A sum of squares for a Heisenberg magnet on an open chain of five sites

Site i has spin sᵢ and spin vector Sᵢ (ħ = 1). Enclose the lowest eigenvalue E₀ of
  (a) H = 4S₁·S₂ + 4S₂·S₃ + S₃·S₄ + 4S₄·S₅, with all spins 1/2
  (b) H = −S₁·S₂ + S₂·S₃ + S₃·S₄ − S₄·S₅, with all spins 1/2
  (c) H = 5S₁·S₂ + S₂·S₃ + S₃·S₄ + 5S₄·S₅, with all spins 1/2

Bounds are rounded outwards (lower ones down, upper ones up). Percentages come from the rounded numbers as printed.

(a) The aim is to write the energy as a constant plus squares A†A, whose means cannot be negative. Write [i j] for 4Sᵢ·Sⱼ. For spins ½, [i j]² = 3 − 2[i j] and [i j][j k] + [j k][i j] = 2[i k]. Let K = 4H = 4[1 2] + 4[2 3] + [3 4] + 4[4 5], and take
  A₁ = 8 + 8[3 4] + 10[3 5] + 3[4 5]
    A₁² = 583 + 60[3 4] + 8[3 5] + 190[4 5]
  A₂ = 4 + [1 2] + [2 3]
    A₂² = 22 + 6[1 2] + 6[2 3] + 2[1 3]
Let W = A₁² + 40A₂², and compare it with the energy term by term:
operator | coefficient in W | in 60K
[1 2] | 40·6 = 240 | 240
[2 3] | 40·6 = 240 | 240
[3 4] | 60 | 60
[4 5] | 190 | 240
[3 5] | 8 | 0
[1 3] | 40·2 = 80 | 0
1 | 583 + 40·22 = 1463 | 0
So 60K = W − 1463 + 50[4 5] − 8[3 5] − 80[1 3]. As ⟨W⟩ ≥ 0 and each bracket is −3 or 1, 4E₀ ≥ (−1463 − 150 − 8 − 80)/60 = −28.35.

For an upper bound, take the state with
  S₁ + S₃ (spin 1) and S₂ coupled to spin 1/2 up, with scalar product −1 and ⟨S₁ᶻ⟩ = ⟨S₃ᶻ⟩ = 1/3, ⟨S₂ᶻ⟩ = −1/6
  the singlet S₄·S₅ = −3/4
In a group of sites at its largest spin p, Sᵢ acts as sᵢ/p times the group's spin, and an inner bond gives sᵢsⱼ. The moments follow from a rule: if spins p and q are coupled to total spin S with Sᶻ = S, the first has the mean z component [S(S+1) + p(p+1) − q(q+1)]/(2S + 2). A bond between separate factors of the state gives ⟨Sᵢᶻ⟩⟨Sⱼᶻ⟩. This gives ⟨H⟩ = 4·(−1/2) + 4·(−1/2) + 4·(−3/4) = −7.

Hence −7.0875 ≤ E₀ ≤ −7, a gap of 1.3% of the trial energy's depth below the spectrum's mean (at 0). Numerically (uncertified) E₀ ≈ −7.0360, so the lower bound has 59% of the slack.

(b) H is unchanged by the site permutation (1 5)(2 4). Average the ground state over the group that this generates, and write ≃ between operators that then have equal means. Let K = 4H ≃ −2[1 2] + 2[2 3], and take
  A₁ = 10[1 2] + 5[1 3] + 2[3 4] + [3 5]
    A₁² = 390 − 200[1 2] + 100[2 3] + 40[1 2][3 4] + 20[1 2][3 5] − 50[1 3] + 20[1 4] + 10[1 5] − 8[3 4] + 4[4 5] − 2[3 5] ≃ 390 − 196[1 2] + 92[2 3] + 40[1 2][3 4] + 20[1 2][3 5] − 52[1 3] + 20[1 4] + 10[1 5]
  A₂ = 10 − 2[1 2] + 2[2 3] + 2[3 4] + [3 5]
    A₂² = 139 − 48[1 2] + 32[2 3] + 32[3 4] + 18[3 5] − 8[1 3] − 8[1 2][3 4] − 4[1 2][3 5] + 8[2 4] + 4[2 5] + 4[4 5] ≃ 139 − 44[1 2] + 64[2 3] + 10[1 3] − 8[1 2][3 4] − 4[1 2][3 5] + 8[2 4] + 4[1 4]
Let W = A₁² + 6A₂²:
operator | in W | in 240K
[1 2] | −196 + 6·(−44) = −460 | −480
[2 3] | 92 + 6·64 = 476 | 480
[1 2][3 4] | 40 + 6·(−8) = −8 | 0
[1 2][3 5] | 20 + 6·(−4) = −4 | 0
[1 3] | −52 + 6·10 = 8 | 0
[1 4] | 20 + 6·4 = 44 | 0
[1 5] | 10 | 0
[2 4] | 6·8 = 48 | 0
1 | 390 + 6·139 = 1224 | 0
So 240K ≃ W − 1224 − 20[1 2] + 4[2 3] + 8[1 2][3 4] + 4[1 2][3 5] − 8[1 3] − 44[1 4] − 10[1 5] − 48[2 4]. Thus 4E₀ ≥ (−1224 − 20 − 12 − 24 − 12 − 8 − 44 − 10 − 48)/240 = −701/120 ≥ −5.8417.

For an upper bound, take the state with
  S₃ and S₂ + S₄ (spin 1) coupled to spin 1/2 up, with scalar product −1 and ⟨S₂ᶻ⟩ = ⟨S₄ᶻ⟩ = 1/3, ⟨S₃ᶻ⟩ = −1/6
  S₁ᶻ = S₅ᶻ = 1/2
This gives ⟨H⟩ = −(1/2)·(1/3) − 1/2 − 1/2 − (1/3)·(1/2) = −4/3 ≤ −1.3333.

Hence −1.4605 ≤ E₀ ≤ −1.3333, a gap of 9.5% of the trial energy's depth below the spectrum's mean (at 0). Numerically E₀ ≈ −1.3956, so the lower bound has 51% of the slack.

(c) Average as before. Let K = 4H ≃ 10[1 2] + 2[2 3], and take
  A₁ = 8 + 3[1 2] + 10[1 3] + 8[2 3]
    A₁² = 583 + 190[1 2] + 8[1 3] + 60[2 3]
Let W = A₁²:
operator | in W | in 30K
[1 2] | 190 | 300
[2 3] | 60 | 60
[1 3] | 8 | 0
1 | 583 | 0
So 30K ≃ W − 583 + 110[1 2] − 8[1 3]. Thus 4E₀ ≥ (−583 − 330 − 8)/30 = −307/10 = −30.7.

For an upper bound, take −a + 5b, where a = (1,2)(3,4), b = (1,2)(4,5) are products of singlets (↑↓ − ↓↑)/√2, with the free spin up. Between two of them, Sᵢ·Sⱼ is −3/4 or 3/4 times the overlap if their bonds link i to j in an odd or even number of steps, and otherwise 0. So
  ⟨a|H|a⟩ = (3/4)(−5 − 1) = −9/2
  ⟨a|b⟩ = −1/2, ⟨a|H|b⟩ = (−3/8)(−5 − 1 − 5) = 33/8
  ⟨b|H|b⟩ = (3/4)(−5 − 5) = −15/2
and ⟨H⟩ = [−9/2 − 10·(33/8) + 25·(−15/2)]/[1 − 10·(−1/2) + 25] = −933/124 ≤ −7.5241.

Hence −7.675 ≤ E₀ ≤ −7.5241, a gap of 2.0% of the trial energy's depth below the spectrum's mean (at 0). Numerically E₀ ≈ −7.5821, so the lower bound has 62% of the slack.